Proving the ground-state spin of a C₈H₈ non-Kekulé diradical with one triangle as a hopping varies

The molecule is C₈H₈, with the SMILES [CH2]C(=C)C([CH2])=C1C=C1. Its eight carbons, numbered in that order, have one π orbital each, and the eight bonds are 1–2–3, 4–5, 6–7–8, 2–4, 4–6 and 6–8. The Hamiltonian is H = −t Σ hᵢⱼ + U Σ nᵢ↑nᵢ↓ + V Σ (nᵢ − 1)(nⱼ − 1), where hᵢⱼ = Σσ (c†ᵢσ cⱼσ + h.c.) hops along a bond. Here t = 1, U = 4 and V = 1.5 on the bonds, so energies are in units of t.

Let H(λ) be this Hamiltonian with the hopping on 7–8 multiplied by λ. E(S) is the finite model's lowest energy with eight electrons and total spin S. Which spin is lowest at each point of 0.6 ≤ λ ≤ 1.2?

Lower bounds are rounded down, intervals where the spin is proved are rounded inwards, and those that contain a crossing outwards. Percentages come from the printed intervals.

Values on a grid prove nothing in between, but each E is a minimum of functions linear in λ, and so is concave. It therefore lies above the chord through any two lower bounds, between their points, and below the straight line ⟨H(λ)⟩ of any one trial state, whose slope is that state's hopping energy on the scaled bonds per unit λ. The lower bounds below come from verified Cholesky factorizations (the numbers of multiplets are 1764 for S = 0 and 2352 for S = 1; 22 s in all), and the lines from the lowest state at each point, rounded upwards.

λ | E(0) ≥ | line above E(0) | E(1) ≥ | line above E(1) | other spins ≥
0.6 | −4.9833 | −4.9235 − 0.0994λ | −4.9998 | −4.9408 − 0.0981λ | −4.2437
0.8 | −5.0066 | −4.8996 − 0.1336λ | −5.0229 | −4.9171 − 0.132λ | −4.2636
0.85 | −5.0135 | −4.8924 − 0.1423λ | −5.0297 | −4.9101 − 0.1406λ | −4.2695
0.863 | −5.0311 | −3.7074 − 1.5337λ | −5.0315 | −4.9081 − 0.1428λ | −4.2711
0.9 | −5.0882 | −3.6906 − 1.5528λ | −5.0416 | −3.645 − 1.5516λ | −4.2758
1 | −5.2458 | −3.6479 − 1.5978λ | −5.1991 | −3.6024 − 1.5965λ | −4.2896
1.2 | −5.5727 | −3.5729 − 1.6663λ | −5.5256 | −3.5276 − 1.6649λ | −4.3997

The lines above E(0) from λ = 1 and 1.2 meet at λ ≈ 1.0949, at a height of −5.3973. The nearest rival chord, under E(1), is at −5.3540 there and clears both ends too, so S = 0 on that whole interval. The points were chosen one at a time, each near the middle of a long stretch that was still open. Using every interval's chords and the lines from its two ends, they decide this much:

point added | proved | share of the range left open
0.6 and 1.2 | S = 1 on (0.6, 0.618); S = 0 on (1.141, 1.2) | 87%
1 | S = 1 on (0.6, 0.629); S = 0 on (0.958, 1.2) | 55%
0.8 | S = 1 on (0.6, 0.815); S = 0 on (0.935, 1.2) | 20%
0.9 | S = 1 on (0.6, 0.823); S = 0 on (0.866, 1.2) | 7.2%
0.85 | S = 1 on (0.6, 0.8619); S = 0 on (0.8647, 1.2) | 0.47%
0.863 | S = 1 on (0.6, 0.86316); S = 0 on (0.86342, 1.2) | 0.043%

The triplet and the singlet cross somewhere in 0.86316 ≤ λ ≤ 0.86342. At λ = 0.863 their lines' slopes are −0.1428 and −1.5337, so raising λ favours the singlet.